Diffusion coefficient of a lattice gas whose particles have two internal states

Each site of an infinite chain is empty (0) or holds one particle, in state X or Y. Strings of adjacent sites change at these rates:
X0 ⇌ 0X: 2 both ways
Y0 ⇌ 0Y: 1 both ways
XY ⇌ YX: 1 both ways
X ⇌ Y: 2 forward, 3 back
XX ⇌ YY: 1 forward, 9/4 back
In equilibrium the sites are independent, and 0, X, Y have probabilities 2/7, 3/7, 2/7. Particles are conserved, so there is no gap: if nothing else is conserved, hydrodynamics predicts that a wave of small wave number k relaxes at the rate Dk². Bound the Green–Kubo coefficient D.

Bounds are rounded outwards (lower ones down, upper ones up). Percentages come from the printed bounds, and the one after “at least” is rounded down.

The density is 5/7, and the particle number's variance per site is χ = 10/49. By the Varadhan–Spohn formula, Dχ is the infimum of ΣPc(d + δG)². The sum is over the forward moves, of probability P, rate c and particle displacement d, and δG is the change in any weighted count G of local patterns. G = 0 gives Dχ ≤ (6/49)(2) + (4/49) = 16/49, so D ≤ 8/5.

Upper bounds. Let N count a pattern, with * for any site. Scaling one count optimally removes b²/A, where b = ΣPc·d·δG and A = ΣPc·δG². For G = N(XY) − N(YX), the flux Pc splits by (d, δG), apart from (0, 0), as (0, −2): 24/2401, (0, −1): 90/343, (0, 1): 510/2401, (1, −2): 36/2401, (1, −1): 96/2401, (1, 0): 52/343, (1, 1): 240/2401, (1, 2): 48/2401. The distinct gains from a pattern of up to 3 sites that contains no 0, alone or less its mirror image:
G | b | A | D ≤
N(XY) | 12/343 | 1581/2401 | 1.591
N(XXY) | 36/2401 | 0.4026 | 1.598
N(XYY) | 24/2401 | 0.3663 | 1.599
N(XY) − N(YX) | 24/343 | 1908/2401 | 1.570
N(XXY) − N(YXX) | 72/2401 | 0.4994 | 1.592
N(XYY) − N(YYX) | 48/2401 | 0.3612 | 1.595

Lower bounds. Take other reversible rates a, of either sign, on the same moves, such that forward minus backward rates in a window equal h(window less its last site) − h(window less its first). Then ΣPa·δG = 0 for every G, and Cauchy–Schwarz gives Dχ ≥ (ΣPad)²/Σ(Pa²/c).
With each rule padded to 2 sites (an odd extra site goes on the right), take a = 35 for X0→0X, 28 for Y0→0Y, 4 for XY→YX, 2 for XX→YX, 3 for XY→YY, −2 for XX→YY, and otherwise 0. Then h = 35[X] + 28[Y], where brackets test a pattern. So Dχ ≥ (46/7)²/(6988/49), and D ≥ 1.483.
With each rule padded to 3 sites (an odd extra site goes on the right), take a = 13 for X00→0X0, 13 for X0X→0XX, 13 for X0Y→0XY, 8 for Y00→0Y0, 8 for Y0X→0YX, 8 for Y0Y→0YY, 2 for 0XX→0YX, 2 for 0XY→0YY, −2 for XX0→XY0, −2 for YX0→YY0, and otherwise 0. Then h = 13[X*] − 2[XX] − 2[XY] + 8[Y*] + 3[YX] + 3[YY]. So Dχ ≥ (110/49)²/(5461/343), and D ≥ 1.550.

Optimizing over all patterns, or all such rates, within a window:
sites | independent choices of a | D ≥ | D ≤ | seconds
2 | 3 | 1.483 | 1.5699 | <0.01
3 | 7 | 1.558 | 1.56886 | 0.01
4 | 24 | 1.5665 | 1.56882 | 0.1
5 | 68 | 1.56852 | 1.56882 | 1
6 | 209 | 1.56874 | – | 2

So 1.56874 ≤ D ≤ 1.56882, a width of 0.0051% of the upper bound. The uncorrelated estimate G = 0 is too high by at least 1.9%. With the same rates at other densities (a on 5 sites, G on 4):
density | bound from G = 0 | D ≥ | D ≤
5/23 | 1.600 | 1.589 | 1.590
5/11 | 1.600 | 1.578 | 1.579
15/17 | 1.600 | 1.562 | 1.563
45/47 | 1.600 | 1.560 | 1.561